A particle in a polyomino of 14 squares

· A B · ·
C D E F G
· H I J K
L M N · ·

A to N are unit squares. Bound the lowest eigenvalue λ of the continuum −∇² in the lettered region, with ψ = 0 on its walls. Then bound the probabilities of some well-occupied squares.

Bounds, including those on probabilities, are rounded outwards (lower ones down, upper ones up). Gaps and the probabilities' ranges come from the printed bounds.

Enlarging the region lowers λ, so the enclosing 5×4 box gives λ ≥ π²(1/25 + 1/16) ≥ 1.011. Rounding it into a disc of the same area 14 also lowers it (Faber–Krahn), so λ ≥ 2.4048²π/14 ≥ 1.297. Along a wall-to-wall chord of length ℓ, the kinetic energy is at least π²/ℓ² per unit probability. Summed over the axis-parallel chords through a point, 1/ℓ² is 1/25 + 1/16 = 41/400 in D and E; 1/16 + 1/16 = 1/8 in H and I; 1/16 + 1/9 = 25/144 in M and N; 1/25 + 1/4 = 29/100 in F and G; 1/16 + 1/4 = 5/16 in A, B, J and K; 1/25 + 1 = 26/25 in C; and no less in L. So λ ≥ 41π²/400 ≥ 1.011.

The inscribed 2×4 rectangle ABDEHIMN gives λ ≤ 5π²/16 ≤ 3.085. A better trial state mixes the normalized ground states of three rectangles, each extended by zero: u₁ on ABDEHIMN (2×4, level 3.085), u₂ on DEFGHIJK (4×2, level 3.085) and u₃ on CDEFG (5×1, level 10.27). Where they overlap, (∫uᵢuⱼ, ∫∇uᵢ·∇uⱼ) is (0.509, 0.629) for u₁u₂; (0.427, 0.433) for u₁u₃; (0.558, 1.60) for u₂u₃. These are rounded to the safe side, and ψ = 10u₁ + 10u₂ + u₃ has ∫ψ² ≥ 322.5 and ∫|∇ψ|² ≤ 793.73, so λ ≤ 2.462.

Hersch's method gives each shared edge its own number p, and adds p∫ψ² over that edge to the energy on one side and −p∫ψ² on the other, which changes nothing in total. Each square then separates into intervals with these Robin coefficients at their ends (∞ at walls), and λ is at least the lowest square's level. The table gives each interval's two coefficients and its ground state, with rounded constants and coordinates measured within the square, and adds up the exact levels, each rounded down.

square | x ends: ground state | y ends: ground state | level ≥
A | (∞, −0.25): sin(1.39x) | (−1.01, ∞): sinh(0.173(1−y)) | 1.941 − 0.031 = 1.910
B | (0.25, ∞): sin(1.72(1−x)) | (−1.32, ∞): sinh(1.01(1−y)) | 2.942 − 1.024 = 1.918
C | (∞, −2.84): sinh(2.82x) | (∞, ∞): sin(πy) | −7.952 + 9.869 = 1.917
D | (2.84, −0.33): sin(0.913x + 0.31) | (0.28, 1.01): cos(1.04y − 0.26) | 0.833 + 1.074 = 1.907
E | (0.33, 0.83): cos(1.01x − 0.32) | (0, 1.32): cos(0.948y) | 1.012 + 0.898 = 1.910
F | (−0.83, 1.18): sinh(0.752(1−x) + 0.75) | (0.01, ∞): sin(1.58(1−y)) | −0.566 + 2.487 = 1.921
G | (−1.18, ∞): sinh(0.748(1−x)) | (0, ∞): cos(πy/2) | −0.560 + 2.467 = 1.907
H | (∞, −0.31): sin(1.34x) | (0.56, −0.28): sin(0.336y + 0.54) | 1.806 + 0.112 = 1.918
I | (0.31, 0.81): cos(0.990x − 0.30) | (1.39, 0): cos(0.964(1−y)) | 0.979 + 0.929 = 1.908
J | (−0.81, 1.18): sinh(0.723(1−x) + 0.71) | (∞, −0.01): sin(1.56y) | −0.524 + 2.447 = 1.923
K | (−1.18, ∞): sinh(0.748(1−x)) | (∞, 0): sin(πy/2) | −0.560 + 2.467 = 1.907
L | (∞, −2.84): sinh(2.82x) | (∞, ∞): sin(πy) | −7.952 + 9.869 = 1.917
M | (2.84, −0.4): sin(0.839x + 0.29) | (∞, −0.56): sin(1.10y) | 0.703 + 1.209 = 1.912
N | (0.4, ∞): sin(1.79(1−x)) | (∞, −1.39): sinh(1.12y) | 3.206 − 1.266 = 1.940

Hence λ ≥ 1.907, set by D, G and K. Subdividing tightens this. Each row below uses the optimal p on its grid for the lower bound, and Rayleigh–Ritz with piecewise biquadratic functions for the upper one. Graded parts grow as 1:3:5:… from both ends.

parts per side | numbers p | functions | lower | upper | gap/upper | time
1 | 18 | 37 | 1.914 | 2.115 | 9.5% | 10 ms
2 equal | 92 | 185 | 1.979 | 2.092 | 5.4% | 50 ms
4 equal | 408 | 817 | 2.028 | 2.082 | 2.6% | 60 ms
8 equal | 1712 | 3425 | 2.054 | 2.078 | 1.2% | 0.2 s
8 graded | 1712 | 3425 | 2.064 | 2.076 | 0.58% | 0.2 s
16 graded | 7008 | 14017 | 2.0721 | 2.0756 | 0.17% | 1.1 s

The certificate's 1.907 closes 78% of the gap between Faber–Krahn's 1.297 and the upper bound 2.0756.

Add a potential ±v where the ground state has probability P. As a trial state it gives λ(±v) ≤ λ ± vP, so with λ ≤ 2.0756, Hersch's lower bounds on λ(+v) and λ(−v) confine P.

place | v | λ(+v) ≥ | λ(−v) ≥ | proved range of P | best trial state
E | 0.5 | 2.1876 | 1.9405 | 22.4% to 27.1% | 24.7%
I | 0.5 | 2.1834 | 1.9444 | 21.5% to 26.3% | 23.9%
D | 0.5 | 2.1334 | 1.9964 | 11.5% to 15.9% | 13.6%
H | 0.5 | 2.1228 | 2.0101 | 9.4% to 13.1% | 11.3%